Random isotopes in a harmonic chain of linked triangles: the zero-point energy

Atoms of mass 1 (A) and 4 (B) on the infinite chain of linked triangles (each triangle has a base AA and a tip B, and a link joins each base to the next) have one displacement x each. An A site (2/3 of all) has 1 tip bond, 1 base bond and 1 link bond, and a B site has 2 tip bonds. A bond costs ½K(x_i − x_j)², with K = 2 (tip), 2 (base) and 1 (link), and each site has a tether 4x². Independently, with probability 3/4, each atom has its mass multiplied by 1/9.
Bound the quantum ground-state energy per atom, e, with ħ = 1.

Bounds and ranges, including those in percent, are rounded outwards (lower ends down, upper ends up). Gaps and other percentages come from the printed bounds.

Let ξ = 1 or 9 be the factor on an atom's inverse mass, so that ξ_k = ⟨ξᵏ⟩ = 7, 61, 547, 4921. With D the force-constant matrix in mass-weighted coordinates, e = ½ tr √D per atom. This is 1.480136 to 1.480137 if every ξ = 1, and 4.440408 to 4.440409 if every ξ = 9. It is jointly concave in the ξ's and, as a trace norm, jointly convex in their square roots. By Jensen's inequality, the uniform crystal with ξ = 7 gives e ≤ 3.917, and that with ξ = 25/4 = ⟨√ξ⟩² gives e ≥ 3.700. The latter is also the energy of two pure domains, up to rounding.

At most μ₀ = 1 mode per atom can have ω > 0. The moments μ_k = tr Dᵏ per atom are sums over closed walks on the atoms. Staying has the weight 13/m on A and 12/m on B, and stepping along a bond −K/m. Using one atom j times brings a factor ξ_j:
μ₁ = (29/3)ξ₁ = 203/3
μ₂ = (347/3)ξ₂ + (14/3)ξ₁² = 21853/3
μ₃ = (4421/3)ξ₃ + 162ξ₁ξ₂ − 4ξ₁³ = 2621693/3
μ₄ = (57203/3)ξ₄ + 2728ξ₁ξ₃ + (3730/3)ξ₂² − (388/3)ξ₁²ξ₂ = 325552097/3

Now 2e sums ω over the modes, and μ_k sums ω²ᵏ. By Hölder's inequality, e ≤ ½√(μ₀μ₁) ≤ 4.1130 and e ≥ ½√(μ₁³/μ₂) ≥ 3.2608. Polynomials that are nonnegative for ω ≥ 0 and have no odd power beyond ω, summed over the modes, do better:
(ω − 4)²(ω − 11)²(ω² + 30ω + 269) = ω⁶ − 318ω⁴ + 46533ω² − 297000ω + 520784 ≥ 0, so 594000e ≤ 520784μ₀ + 46533μ₁ − 318μ₂ + μ₃, or e ≤ 3.7492.
ω(ω − 6)²(ω − 11)²(355ω³ + 12070ω² + 145099ω + 648516) = 355ω⁸ − 115826ω⁶ + 13498435ω⁴ − 823218660ω² + 2824935696ω ≥ 0, so 5649871392e ≥ 823218660μ₁ − 13498435μ₂ + 115826μ₃ − 355μ₄, or e ≥ 3.5529.

Such polynomials with n double roots need the moments up to μ_2n, and the best roots are Gauss nodes. The moments are exact, from an expansion in the fluctuations of ξ with the listed number of terms.
n | μ_2n/μ_(2n−1) | terms | e ≥ | e ≤ | gap/upper bound | seconds from n − 1 to n
2 | 124 | 265 | 3.557 | 3.748 | 5.1% | 0.002
3 | 128 | 888 | 3.655 | 3.723 | 1.8% | 0.004
4 | 131 | 2654 | 3.670 | 3.709 | 1.1% | 0.006
5 | 133 | 7298 | 3.6895 | 3.7051 | 0.42% | 0.01
6 | 135 | 19208 | 3.6920 | 3.7037 | 0.32% | 0.04
8 | 137 | 122180 | 3.70092 | 3.70234 | 0.038% | 0.2
10 | 138 | 736552 | 3.702172 | 3.702286 | 0.0031% | 2
11 | 139 | 1784976 | 3.702216 | 3.702283 | 0.0018% | 4
In all, 3.702216 ≤ e ≤ 3.702283.

The random mixture lies 0.050% to 0.053% above two pure domains, so zero-point motion strictly favours demixing. At other probabilities, with n = 10:
probability | μ₁ | μ₂ | e ≥ | e ≤ | excess over domains
0.1 | 17.4 | 1056.12 | 1.777016 | 1.777075 | 0.047% to 0.052%
0.25 | 29 | 2471 | 2.221993 | 2.222113 | 0.080% to 0.086%
0.5 | 145/3 | 4859 | 2.962633 | 2.962843 | 0.079% to 0.087%
0.9 | 1189/15 | 656809/75 | 4.145283 | 4.145319 | 0.021% to 0.023%